Temple's inequality for two bosons and an impurity on a pentagon

The bonds ⟨ij⟩ are 1–2, 1–5, 2–3, 3–4, 4–5. Two bosons hop with amplitude −t and an impurity with −t′. Two bosons on one site have energy U, and each boson on the impurity's site adds V. Enclose the lowest eigenvalue E₀ for
  (a) t = 2; t′ = 3; U = 8; V = −1
  (b) t = 2; t′ = 2; U = 12; V = 3

Bounds on energies and overlaps are rounded outwards (lower ones down, upper ones up). Percentages come from the rounded numbers as printed.

(a) Let ψ depend on the particles' sites, in the order named. No off-diagonal element is positive, so by Perron–Frobenius some ground state is nonnegative and has every symmetry. Up to the site permutations (1 2 3 4 5) and (1 2)(3 5), and exchanging the bosons, the amplitudes (with their weights) are ψ₁ on [1,1,1] (5), ψ₂ on [1,1,2] (10), ψ₃ on [1,1,3] (10), ψ₄ on [1,2,1] (20), ψ₅ on [1,2,3] (20), ψ₆ on [1,2,4] (10), ψ₇ on [1,3,1] (20), ψ₈ on [1,3,2] (10), ψ₉ on [1,3,4] (20). The weight w counts the configurations that share an amplitude. H is symmetric for the squared norm Σ wψ², and ⟨H⟩ = Σ wψ(Hψ)/Σ wψ². On the amplitudes, H acts as
  (Hψ)₁ = 6ψ₁ − 6ψ₂ − 8ψ₄
  (Hψ)₂ = −3ψ₁ + 8ψ₂ − 3ψ₃ − 4ψ₄ − 4ψ₅
  (Hψ)₃ = −3ψ₂ + 5ψ₃ − 4ψ₅ − 4ψ₆
  (Hψ)₄ = −2ψ₁ − 2ψ₂ − 4ψ₄ − 3ψ₅ − 2ψ₇ − 2ψ₈
  (Hψ)₅ = −2ψ₂ − 2ψ₃ − 3ψ₄ − 3ψ₆ − 2ψ₇ − 2ψ₉
  (Hψ)₆ = −4ψ₃ − 6ψ₅ − 4ψ₉
  (Hψ)₇ = −2ψ₄ − 2ψ₅ − 3ψ₇ − 3ψ₈ − 5ψ₉
  (Hψ)₈ = −4ψ₄ − 6ψ₇ − 4ψ₉
  (Hψ)₉ = −2ψ₅ − 2ψ₆ − 5ψ₇ − 2ψ₈ − 3ψ₉

Delete row and column 7. What is left maps (3, 3, 3, 4, 4, 5, 3, 3) to (−32, −26, −30, −46, −45, −48, −28, −33), so none of its levels is below the smallest entry-by-entry ratio of the second vector to the first (Barta). By interlacing, the second level of these equations is at least β = −23/2. Then ⟨(H − E₀)(H − β)⟩ ≥ 0 gives E₀ ≥ ⟨H⟩ − σ²/(β − ⟨H⟩), for a state of variance σ² with ⟨H⟩ < β (Temple), while E₀ ≤ ⟨H⟩.

ψ = (1, 1, 1, 2, 2, 2, 3, 3, 3) has Hψ = (−16, −14, −14, −30, −28, −28, −41, −38, −38), and
  ⟨ψ|ψ⟩ = 5 + 10 + 10 + 80 + 80 + 40 + 180 + 90 + 180 = 675
  ⟨ψ|Hψ⟩ = −80 − 140 − 140 − 1200 − 1120 − 560 − 2460 − 1140 − 2280 = −9120
  ⟨Hψ|Hψ⟩ = 1280 + 1960 + 1960 + 18000 + 15680 + 7840 + 33620 + 14440 + 28880 = 123660
So ⟨H⟩ = −9120/675 = −608/45 ≤ −13.5111 and σ² = 123660/675 − (9120/675)² ≈ 0.6499. In terms of the three sums, Temple's bound is (β⟨ψ|Hψ⟩ − ⟨Hψ|Hψ⟩)/(β⟨ψ|ψ⟩ − ⟨ψ|Hψ⟩), so E₀ ≥ [−(23/2)·(−9120) − 123660]/[−(23/2)·675 + 9120] = −2504/181 ≥ −13.8343.

ψ = (7, 6, 6, 12, 11, 11, 15, 14, 14) has Hψ = (−90, −83, −76, −165, −151, −146, −203, −194, −189), and
  ⟨ψ|ψ⟩ = 245 + 360 + 360 + 2880 + 2420 + 1210 + 4500 + 1960 + 3920 = 17855
  ⟨ψ|Hψ⟩ = −3150 − 4980 − 4560 − 39600 − 33220 − 16060 − 60900 − 27160 − 52920 = −242550
  ⟨Hψ|Hψ⟩ = 40500 + 68890 + 57760 + 544500 + 456020 + 213160 + 824180 + 376360 + 714420 = 3295790
So ⟨H⟩ = −242550/17855 ≤ −13.5844 and σ² = 3295790/17855 − (242550/17855)² ≈ 0.0496. Then E₀ ≥ [−(23/2)·(−242550) − 3295790]/[−(23/2)·17855 + 242550] ≥ −13.6083. This state's squared overlap with the ground state is at least (β − ⟨H⟩)/(β − E₀) (Eckart), and so by the lower bound at least 0.988.

Hence −13.6083 ≤ E₀ ≤ −13.5844, a gap of 0.19% of the trial energy's depth below the best unsymmetrized configuration (at −1). Numerically (uncertified) E₀ ≈ −13.5880, so the lower bound has 85% of the slack.

(b) Now
  (Hψ)₁ = 18ψ₁ − 4ψ₂ − 8ψ₄
  (Hψ)₂ = −2ψ₁ + 12ψ₂ − 2ψ₃ − 4ψ₄ − 4ψ₅
  (Hψ)₃ = −2ψ₂ + 10ψ₃ − 4ψ₅ − 4ψ₆
  (Hψ)₄ = −2ψ₁ − 2ψ₂ + ψ₄ − 2ψ₅ − 2ψ₇ − 2ψ₈
  (Hψ)₅ = −2ψ₂ − 2ψ₃ − 2ψ₄ − 2ψ₆ − 2ψ₇ − 2ψ₉
  (Hψ)₆ = −4ψ₃ − 4ψ₅ − 4ψ₉
  (Hψ)₇ = −2ψ₄ − 2ψ₅ + ψ₇ − 2ψ₈ − 4ψ₉
  (Hψ)₈ = −4ψ₄ − 4ψ₇ − 4ψ₉
  (Hψ)₉ = −2ψ₅ − 2ψ₆ − 4ψ₇ − 2ψ₈ − 2ψ₉

Delete row and column 9. What is left maps (2, 3, 3, 4, 5, 5, 3, 4) to (−8, −10, −16, −30, −36, −32, −23, −28), so β = −23/3.

ψ = (1, 1, 1, 2, 3, 3, 3, 4, 4) has Hψ = (−2, −12, −16, −22, −28, −32, −31, −36, −40), and
  ⟨ψ|ψ⟩ = 5 + 10 + 10 + 80 + 180 + 90 + 180 + 160 + 320 = 1035
  ⟨ψ|Hψ⟩ = −10 − 120 − 160 − 880 − 1680 − 960 − 1860 − 1440 − 3200 = −10310
  ⟨Hψ|Hψ⟩ = 20 + 1440 + 2560 + 9680 + 15680 + 10240 + 19220 + 12960 + 32000 = 103800
So ⟨H⟩ = −10310/1035 = −2062/207 ≤ −9.9613 and σ² = 103800/1035 − (10310/1035)² ≈ 1.0613. Then E₀ ≥ [−(23/3)·(−10310) − 103800]/[−(23/3)·1035 + 10310] ≥ −10.4239.

ψ = (2, 3, 4, 6, 9, 10, 9, 11, 12) has Hψ = (−24, −36, −42, −62, −88, −100, −91, −108, −120), and
  ⟨ψ|ψ⟩ = 20 + 90 + 160 + 720 + 1620 + 1000 + 1620 + 1210 + 2880 = 9320
  ⟨ψ|Hψ⟩ = −240 − 1080 − 1680 − 7440 − 15840 − 10000 − 16380 − 11880 − 28800 = −93340
  ⟨Hψ|Hψ⟩ = 2880 + 12960 + 17640 + 76880 + 154880 + 100000 + 165620 + 116640 + 288000 = 935500
So ⟨H⟩ = −93340/9320 = −4667/466 ≤ −10.0150 and σ² = 935500/9320 − (93340/9320)² ≈ 0.0749. Then E₀ ≥ [−(23/3)·(−93340) − 935500]/[−(23/3)·9320 + 93340] = −4712/469 ≥ −10.0470. This state's squared overlap with the ground state is at least 0.986.

Hence −10.0470 ≤ E₀ ≤ −10.0150, a gap of 0.32% of the trial energy's depth below the best unsymmetrized configuration (at 0). Numerically E₀ ≈ −10.0198, so the lower bound has 85% of the slack.